Contact forces on a line: energy bounds for ABC with masses 1 : 6 : 6

Particles on a continuous line, at zero total momentum, have H = Σpᵢ²/2mᵢ − Σgᵢⱼ δ(xᵢ − xⱼ), with ħ = 1, masses m_A = 1, m_B = 6 and m_C = 6, and couplings g_AC = 1, g_BC = 0 and g_AB = 1, 2 or 5. Bound the bottom E of the spectrum of ABC, and test its stability.

Bounds given as decimals are rounded outwards (lower ones down, upper ones up), and decimal values of ε down. Percentages come from the printed numbers.

Pairs. If the kinetic energy is shared out as Σaᵢⱼpᵢⱼ², with pᵢⱼ conjugate to xᵢ − xⱼ, each attractive pair contributes at least −g²/4a. With μ the reduced mass, the naive a = 1/(4μ) drops the pairs' overall motion, and Hall and Post's a = (mᵢ + mⱼ)/(2μΣm) does not. Their optimized version also mixes spectators' momenta into each pᵢⱼ (particles are numbered alphabetically). Percentages are gaps to the best upper bound, relative to its size.
For g_AB = 1, the attractive pairs AB and AC get a = (7/24, 7/24) and E ≥ −6/7 − 6/7 = −12/7 (66%), or a = (49/156, 49/156) and E ≥ −39/49 − 39/49 = −78/49 (54%). With p₁₂ = (p₁ − p₂)/2 − (5/76)p₃ and p₁₃ = (p₁ − p₃)/2 − (5/76)p₂, the shares can be a = (0.4418, 0.4418), rounded down, and E ≥ −1.132 (9.7%).
For g_AB = 2, the attractive pairs AB and AC get a = (7/24, 7/24) and E ≥ −24/7 − 6/7 = −30/7 (74%), or a = (49/156, 49/156) and E ≥ −156/49 − 39/49 = −195/49 (61%). With p₁₂ = (p₁ − p₂)/2 − (8/43)p₃ and p₁₃ = (p₁ − p₃)/2 + (6/71)p₂, the shares can be a = (0.5253, 0.3360), rounded down, and E ≥ −2.648 (7.4%).
For g_AB = 5, the attractive pairs AB and AC get a = (7/24, 7/24) and E ≥ −150/7 − 6/7 = −156/7 (90%), or a = (49/156, 49/156) and E ≥ −975/49 − 39/49 = −1014/49 (77%). With p₁₂ = (p₁ − p₂)/2 − (7/24)p₃ and p₁₃ = (p₁ − p₃)/2 + (27/92)p₂, the shares can be a = (0.5738, 0.2218), rounded down, and E ≥ −12.02 (2.6%).

Orderings. Cut space into the orderings of the particles, and split each contact's g into shares y and y′ for the two orderings that meet there. In one ordering, give the particles numbers u that step up by y from left to right. Completing the squares |∂ᵢΨ + 2mᵢuᵢΨ|², with Σmu shifted to 0, absorbs those shares and leaves the energy ε = −2[Σmu² − (Σmu)²/Σm], so E ≥ min ε. One choice is y = g/2. Another is Barta's, 2mᵢuᵢ = −∂ᵢ ln ψ for ψ = exp(−Σκᵢⱼ|xᵢ − xⱼ|) with κ = μg, and then ε is ψ's local energy. Mirror images are counted together.
For g_AB = 1, κ = 6/7 (AB), 6/7 (AC) and 0 (BC).
ordering | ε for y = g/2 | 2mu from ψ | its ε
ABC | −6/13 | −12/7, 6/7, 6/7 | −78/49
ACB | −6/13 | −12/7, 6/7, 6/7 | −78/49
BAC | −6 | −6/7, 0, 6/7 | −6/49
Halving is limited by BAC, where u = (0, 1/2, 1) and E ≥ −2[25/4 − (13/2)²/13] = −6 (481%). Barta's choice is limited by ABC, and gives E ≥ −78/49 (54%).
For g_AB = 2, κ = 12/7 (AB), 6/7 (AC) and 0 (BC).
ordering | ε for y = g/2 | 2mu from ψ | its ε
ABC | −24/13 | −18/7, 12/7, 6/7 | −177/49
ACB | −6/13 | −18/7, 6/7, 12/7 | −177/49
BAC | −177/13 | −12/7, 6/7, 6/7 | −33/49
Halving is limited by BAC, where u = (0, 1, 3/2) and E ≥ −2[29/2 − 10²/13] = −177/13 (452%). Barta's choice is limited by ABC, and gives E ≥ −177/49 (46%).
For g_AB = 5, κ = 30/7 (AB), 6/7 (AC) and 0 (BC).
ordering | ε for y = g/2 | 2mu from ψ | its ε
ABC | −150/13 | −36/7, 30/7, 6/7 | −726/49
ACB | −6/13 | −36/7, 6/7, 30/7 | −726/49
BAC | −726/13 | −30/7, 24/7, 6/7 | −366/49
Halving is limited by BAC, where u = (0, 5/2, 3) and E ≥ −2[241/4 − (41/2)²/13] = −726/13 (377%). Barta's choice is limited by ABC, and gives E ≥ −726/49 (26%).

Best shares. Maximizing min ε, with y + y′ ≥ g at each contact, is a convex problem, whose solution is rounded here. The last column compares its multipliers with the orderings' probabilities in the best one-term trial state, each rounded so that they add up to 1. For g_AB = 1:
ordering | y | ε | probability
ABC | 0.78, 0 | −1.124 | 0.392 / 0.334
ACB | 0.78, 0 | −1.124 | 0.391 / 0.333
BAC | 0.22, 0.22 | −1.162 | 0.217 / 0.333
So E ≥ −1.162, and with six decimals in y, E ≥ −1.132 (9.7%, 0.05 s).
For g_AB = 2:
ordering | y | ε | probability
ABC | 1.21, −0.02 | −2.661 | 0.431 / 0.394
ACB | 1.19, 0.02 | −2.661 | 0.336 / 0.258
BAC | 0.79, −0.19 | −2.604 | 0.233 / 0.348
So E ≥ −2.661, and with six decimals in y, E ≥ −2.648 (7.4%, 0.01 s).
For g_AB = 5:
ordering | y | ε | probability
ABC | 2.6, −0.13 | −11.97 | 0.465 / 0.452
ACB | 2.48, 0.13 | −12.06 | 0.237 / 0.161
BAC | 2.4, −1.48 | −12.03 | 0.298 / 0.387
So E ≥ −12.06, and with six decimals in y, E ≥ −12.01 (2.5%, 0.02 s).

Upper bounds. The state exp(−Σ c × gap between neighbours) is continuous if each rate c depends only on the two groups that the gap separates, and an ordering then has weight Π1/c, as does its mirror image.
For g_AB = 1, ψ has c = 12/7 (A|BC), 6/7 (B|AC) and 6/7 (C|AB), and the weighted mean of its ε gives E ≤ −6/7. Rates (1.5, 1.5, 1.5) give −1.000, and a sum of six such terms gives −1.032 (0.9 s).
For g_AB = 2, ψ has c = 18/7 (A|BC), 12/7 (B|AC) and 6/7 (C|AB), and the weighted mean of its ε gives E ≤ −15/7. Rates (2.3, 2.6, 1.7) give −2.410, and a sum of six such terms gives −2.466 (0.8 s).
For g_AB = 5, ψ has c = 36/7 (A|BC), 30/7 (B|AC) and 6/7 (C|AB), and the weighted mean of its ε gives E ≤ −78/7. Rates (4.8, 5.6, 2) give −11.64, and a sum of six such terms gives −11.72 (0.7 s).

Result. The same method bounds the fragments, whose energies are the break-up thresholds. For g_AB = 1, −1.132 ≤ E ≤ −1.032. The thresholds obey E(AB) ≥ −3/7, E(AC) ≥ −3/7 and E(BC) ≥ 0, so ABC is stable by at least 0.60. For g_AB = 2, −2.648 ≤ E ≤ −2.466. The thresholds obey E(AB) ≥ −12/7, E(AC) ≥ −3/7 and E(BC) ≥ 0, so ABC is stable by at least 0.75. For g_AB = 5, −12.01 ≤ E ≤ −11.72. The thresholds obey E(AB) ≥ −75/7, E(AC) ≥ −3/7 and E(BC) ≥ 0, so ABC is stable by at least 1.0.